Three protons and six neutrons in the 0f7/2 shell with pairing and a quadrupole force: bounds on the lowest I = 19/2, T = 3/2 level

Three protons and six neutrons occupy one j = 7/2 orbit, a finite basis of 16 states, as in the simplest model of ⁴⁹V on a ⁴⁰Ca core. In MeV,
H = −3 n₀ − 0.81 n₁ − 0.47 n₂ − 0.05 n₃ + 0.33 n₄ + 0.52 n₅ + 0.33 n₆ − 0.47 n₇,
where n_J counts the pairs of angular momentum J = 0, …, 7 (isospin 1 for even J, 0 for odd). The pair energies are those of a quadrupole–quadrupole attraction, rounded, with a further 2 MeV of attraction for J = 0. Bound E, the lowest of the six levels with total spin I = 19/2 and isospin T = 3/2.

Bounds are rounded outwards (lower ones down, upper ones up), and the certificate's collected terms down. Gaps and percentages come from the printed numbers.

⟨H⟩ depends only on the mean n_J ≥ 0, so minimizing it under any conditions that every state obeys bounds E from below. There are 9·8/2 = 36 pairs, so E ≥ 36·(−3) = −108. Written as a sum over pairs, T² fixes Y = n₀ + n₂ + n₄ + n₆ at T(T + 1)/2 + 3·9·7/8 = 51/2. Likewise I² fixes X = 2 n₁ + 6 n₂ + 12 n₃ + 20 n₄ + 30 n₅ + 42 n₆ + 56 n₇ at I(I + 1) + 9·7·j(j + 1) = 399/4 + 3969/4 = 1092. These sum rules give −41.48, at n₀ = 27/2, n₆ = 12 and n₇ = 21/2.

The square of the rank-k multipole operator (k = 2, …, 7) can't be negative. Recoupled into pairs, it is G_k = 9 + 2 Σ R_k(J) n_J ≥ 0, with R_k(J) = −8(−1)^J{7/2 7/2 J; 7/2 7/2 k} (a 6j symbol). The isovector one (k ≥ 1) is G′_k = 27 + 2 (Σ_(J even) − 3 Σ_(J odd)) R_k(J) n_J ≥ 0. The seven holes form pairs too. In a channel of w = 2J + 1 (singlet) or 3(2J + 1) (triplet) states, reordering the operators counts h_J = n_J + w(1 − 2·9/16) ≥ 0 of them, so n₀ ≥ 3/8, n₁ ≥ 3/8, n₂ ≥ 15/8, n₃ ≥ 7/8, n₄ ≥ 27/8, n₅ ≥ 11/8, n₆ ≥ 39/8 and n₇ ≥ 15/8. The SO(5) quasi-spin Casimir gives n₀ = [(9 − v)(13 − v)/4 + t(t + 1) − 15/4]/8 at seniority v and reduced isospin t. State counting allows (v, t) = (3, 1/2), (5, 3/2) and (5, 1/2), with n₀ = 3/2, 1 and 5/8, so 5/8 ≤ n₀ ≤ 3/2.

Of these 23 inequalities the minimum violates 13. Each step imposes the violated one that raises the bound most. Only the closest runners-up are named, and bounds come from the unrounded minima.
1. Imposing n₀ ≤ 3/2 gives E ≥ −12.72, at n₀ = 3/2, n₂ = 14, n₆ = 10 and n₇ = 21/2. In its place, G₃ (which was −26) would give −22.75, G₇ (which was −18) would give −24.21 and G′₃ (which was −26) would give −25.21.
2. G′₁ = 27 − (126 n₀ − 354 n₁ + 102 n₂ − 234 n₃ + 46 n₄ − 18 n₅ − 42 n₆ + 294 n₇)/63 is −41 there. Imposing G′₁ ≥ 0 gives E ≥ −10.15, at n₀ = 3/2, n₁ = 287/96, n₂ = 609/64, n₆ = 927/64 and n₇ = 721/96. In its place, n₅ ≥ 11/8 would give −10.56, G₇ (which was −7.1) would give −10.65 and n₄ ≥ 27/8 would give −11.07.
3. G₃ = 9 − (462 n₀ + 286 n₁ + 22 n₂ − 186 n₃ − 202 n₄ + 6 n₅ + 238 n₆ − 98 n₇)/231 is −10.3 there. Imposing G₃ ≥ 0 gives E ≥ −6.36, at n₀ = 3/2, n₁ = 287/96, n₂ ≈ 4.77, n₄ ≈ 7.76, n₆ ≈ 11.47 and n₇ = 721/96. In its place, n₄ ≥ 27/8 would give −8.50.
4. Imposing n₅ ≥ 11/8 gives E ≥ −4.95, at n₀ = 3/2, n₁ ≈ 2.328, n₂ ≈ 4.995, n₄ ≈ 7.397, n₅ = 11/8, n₆ ≈ 11.608 and n₇ ≈ 6.797. In its place, G′₂ (which was −14) would give −6.20.
5. Imposing n₃ ≥ 7/8 gives E ≥ −4.89, at n₀ = 3/2, n₁ = 155/96, n₂ ≈ 5.69, n₃ = 7/8, n₄ ≈ 6.26, n₅ = 11/8, n₆ ≈ 12.05 and n₇ = 637/96. In its place, G′₂ (which was −4.0) would give −4.90.
Now all 23 hold. For a certificate, subtract the conditions with rounded multipliers, collect terms, and give all 36 pairs the lowest coefficient:
H ≥ H − 1.6411 (3/2 − n₀) − 0.14465 G′₁ − 0.36667 G₃ − 1.0253 h₅ − 0.060705 h₃ − 0.87772 (Y − 51/2) − 0.022562 (X − 1092)
≥ 38.8152 − 1.2140 n₀ − 1.2140 n₁ − 1.2140 n₂ − 1.2140 n₃ − 1.2140 n₄ − 1.2140 n₅ − 1.2140 n₆ − 1.2140 n₇
≥ 38.8152 − 36·1.2140 ≥ −4.89.
Leaving out one group at a time, the linear program falls to −7.00 without seniority, to −6.30 without the odd-rank G_k, to −6.24 without the G′_k and to −6.05 without the hole pairs, and can spare the even-rank G_k.

Trial states in this sector bound E from above. One of greatest G₂, with n_J ≈ 1.08, 0.94, 4.61, 1.68, 7.50, 2.54, 12.31, 5.34, gives E ≤ −0.89. The best I = 19/2, T = 3/2 vector in 16 determinants (8 ms), with n_J ≈ 1.41, 0.76, 4.20, 1.73, 7.55, 2.83, 12.35, 5.18, gives E ≤ −1.30. The best vector's excess of 3.59 MeV over −4.89 comes from the certificate's terms (multiplier times value in the unrounded state), led by 1.0253·1.45 for h₅ (41%), 0.14465·7.43 for G′₁ (30%), 0.36667·2.24 for G₃ (23%) and 1.6411·0.0919 for (3/2 − n₀) (4%).

For O of the form a†a†a† (T1) or a†a†a (T2), the three-body terms of O†O + OO† ≥ 0 cancel, which leaves 37 matrix conditions on the n_J, of size ≤ 8. Step 5 violates 14, above all T2 at rank 3/2 and isospin 1/2. That one implies 8 n₀ − 81 n₁ + 40 n₂ + 10 n₃ + 23 n₄ + 163 n₅ − 35 n₆ − 36 n₇ ≥ 0, where step 5 has −175, and this cut alone gives −4.39. With all 37, a minimum (uncertified) has n_J ≈ 1.50, 0.97, 4.80, 1.50, 6.97, 2.28, 12.23, 5.74.
conditions | E ≥ | gap | time
sum rules | −41.48 | 2184% | <1 ms
linear program | −4.89 | 195% | 2 ms
+ T1 | −3.89 | 141% | 20 ms
+ T2 | −2.80 | 82% | 40 ms
Gaps to the upper bound are shares of the 1.84 MeV of binding below 0.54, the mean energy of all T = 3/2 states. So −2.80 ≤ E ≤ −1.30 MeV, with the lower bound from the T2 row, whose own certificate isn't printed.

Nearby spins have these numbers of levels, two lower bounds and upper bound.
I | levels | linear program | + T1, T2 | E ≤
11/2 | 14 | −6.95 | −5.20 | −3.69
13/2 | 12 | −6.04 | −4.16 | −1.64
15/2 | 11 | −6.32 | −4.45 | −2.92
17/2 | 8 | −5.32 | −3.33 | −1.72
19/2 | 6 | −4.89 | −2.80 | −1.30
21/2 | 4 | −3.60 | −1.24 | 0.41
23/2 | 3 | −3.08 | −0.66 | 0.47
25/2 | 1 | −1.89 | 0.93 | 2.01
A further trial vector, of unrestricted spin, puts the lowest T = 3/2 level at or below −5.39. Run on all 14 possible spins, listed or not, the linear program leaves I ≤ 15/2 for it, the least bound among the rest being −5.32 at I = 17/2. Adding T1 and T2 leaves 3/2 ≤ I ≤ 9/2, the least bound among the rest being −5.20 at I = 11/2.